Four strictly correlated electrons in a row of two Gaussian dots

On a continuous line, the density ρ is a sum of normalized peaks, with weights 2 for exp(−x²) and 2 for exp(−(x − 4)²). Pairs at distance d repel with w = 1/d − 1/√(d² + 16). V is the least mean repulsion of any plan, a joint distribution of the four positions with density ρ.

Bounds on the repulsion are rounded outwards (lower ones down, upper ones up), but the terms of a sum to the nearest. Gaps come from the printed numbers.

Let N(x) be the mean number to the left of x. For falling, convex w, Seidl's plan is optimal (Colombo, De Pascale and Di Marino): draw t uniformly from (0, 1), and put the electrons where N(x) = t, t + 1, t + 2 and t + 3. It keeps the count in every interval as steady as whole numbers allow. Here the electrons' territories meet at x = 0.00, 2.00 and 4.00.

To bound its energy, cut t into K equal slices. Since w is convex, a pair's mean repulsion in a slice is at least w at its mean distance (Jensen), and at most the chord of w there, drawn across all distances that the positions' ranges allow (w at the least, if they are unbounded). For K = 5, with the chords from unrounded positions:
t | ranges of the positions | mean positions | repulsion ≥ | ≤
0 to 0.2 | −∞ to −0.91, 0.00 to 0.18, 2.00 to 3.09, 4.00 to 4.18 | −1.24, 0.09, 2.77, 4.09 | 0.515 + 0.073 + 0.038 + 0.165 + 0.073 + 0.520 ≥ 1.38 | 1.97
0.2 to 0.4 | −0.91 to −0.60, 0.18 to 0.37, 3.09 to 3.40, 4.18 to 4.37 | −0.74, 0.27, 3.26, 4.27 | 0.7477 + 0.0732 + 0.0436 + 0.1342 + 0.0732 + 0.7477 ≥ 1.81 | 1.95
0.4 to 0.6 | −0.60 to −0.37, 0.37 to 0.60, 3.40 to 3.63, 4.37 to 4.60 | −0.479, 0.479, 3.521, 4.479 | 0.801 + 0.073 + 0.045 + 0.130 + 0.073 + 0.801 ≥ 1.92 | 2.05
0.6 to 0.8 | −0.37 to −0.18, 0.60 to 0.91, 3.63 to 3.82, 4.60 to 4.91 | −0.27, 0.74, 3.73, 4.74 | 0.7477 + 0.0732 + 0.0436 + 0.1342 + 0.0732 + 0.7477 ≥ 1.81 | 1.95
0.8 to 1 | −0.18 to 0.00, 0.91 to 2.00, 3.82 to 4.00, 4.91 to ∞ | −0.09, 1.23, 3.91, 5.24 | 0.520 + 0.073 + 0.038 + 0.165 + 0.073 + 0.515 ≥ 1.38 | 1.97

Averaging over the slices, with the last upper bound standing for V in gap/V:
K | V ≥ | V ≤ | gap/V | time
1 | 1.62 | no bound | – | 0.01 s
2 | 1.62 | 3.69 | 123% | 0.01 s
5 | 1.660 | 1.978 | 19% | 0.02 s
20 | 1.6799 | 1.7072 | 1.6% | 0.09 s
100 | 1.68197 | 1.68401 | 0.12% | 0.5 s
500 | 1.682134 | 1.682333 | 0.012% | 2 s

The dual certificate is the Kantorovich potential u, whose slope at x is the leftward force from the other electrons when one is at x. With u(−∞) = 0, uncertified and from unrounded positions:
x | ρ | N(x) | the others | u′ | u
−1.5 | 0.12 | 0.034 | 0.0, 2.5, 4.0 | 0.46 | 0.56
−1 | 0.42 | 0.157 | 0.1, 3.0, 4.1 | 0.81 | 0.87
−0.5 | 0.88 | 0.480 | 0.5, 3.5, 4.5 | 1.15 | 1.37
0.5 | 0.88 | 1.521 | −0.5, 3.5, 4.5 | −0.96 | 1.47
1 | 0.42 | 1.843 | −0.1, 3.9, 5.0 | −0.61 | 1.06
1.5 | 0.12 | 1.967 | 0.0, 4.0, 5.5 | −0.23 | 0.86
2.5 | 0.12 | 2.033 | −1.5, 0.0, 4.0 | 0.23 | 0.86
3 | 0.42 | 2.157 | −1.0, 0.1, 4.1 | 0.61 | 1.06
3.5 | 0.88 | 2.479 | −0.5, 0.5, 4.5 | 0.96 | 1.47
4.5 | 0.88 | 3.520 | −0.5, 0.5, 3.5 | −1.15 | 1.37
5 | 0.42 | 3.843 | −0.1, 1.0, 3.9 | −0.81 | 0.87
5.5 | 0.12 | 3.966 | 0.0, 1.5, 4.0 | −0.46 | 0.56

Moving the peaks, with their shapes fixed (K = 200):
centres | V ≥ | V ≤
0, 2 | 2.83416 | 2.83501
0, 3 | 1.99697 | 1.99771
0, 6 | 1.46736 | 1.46829
0, 8 | 1.40180 | 1.40279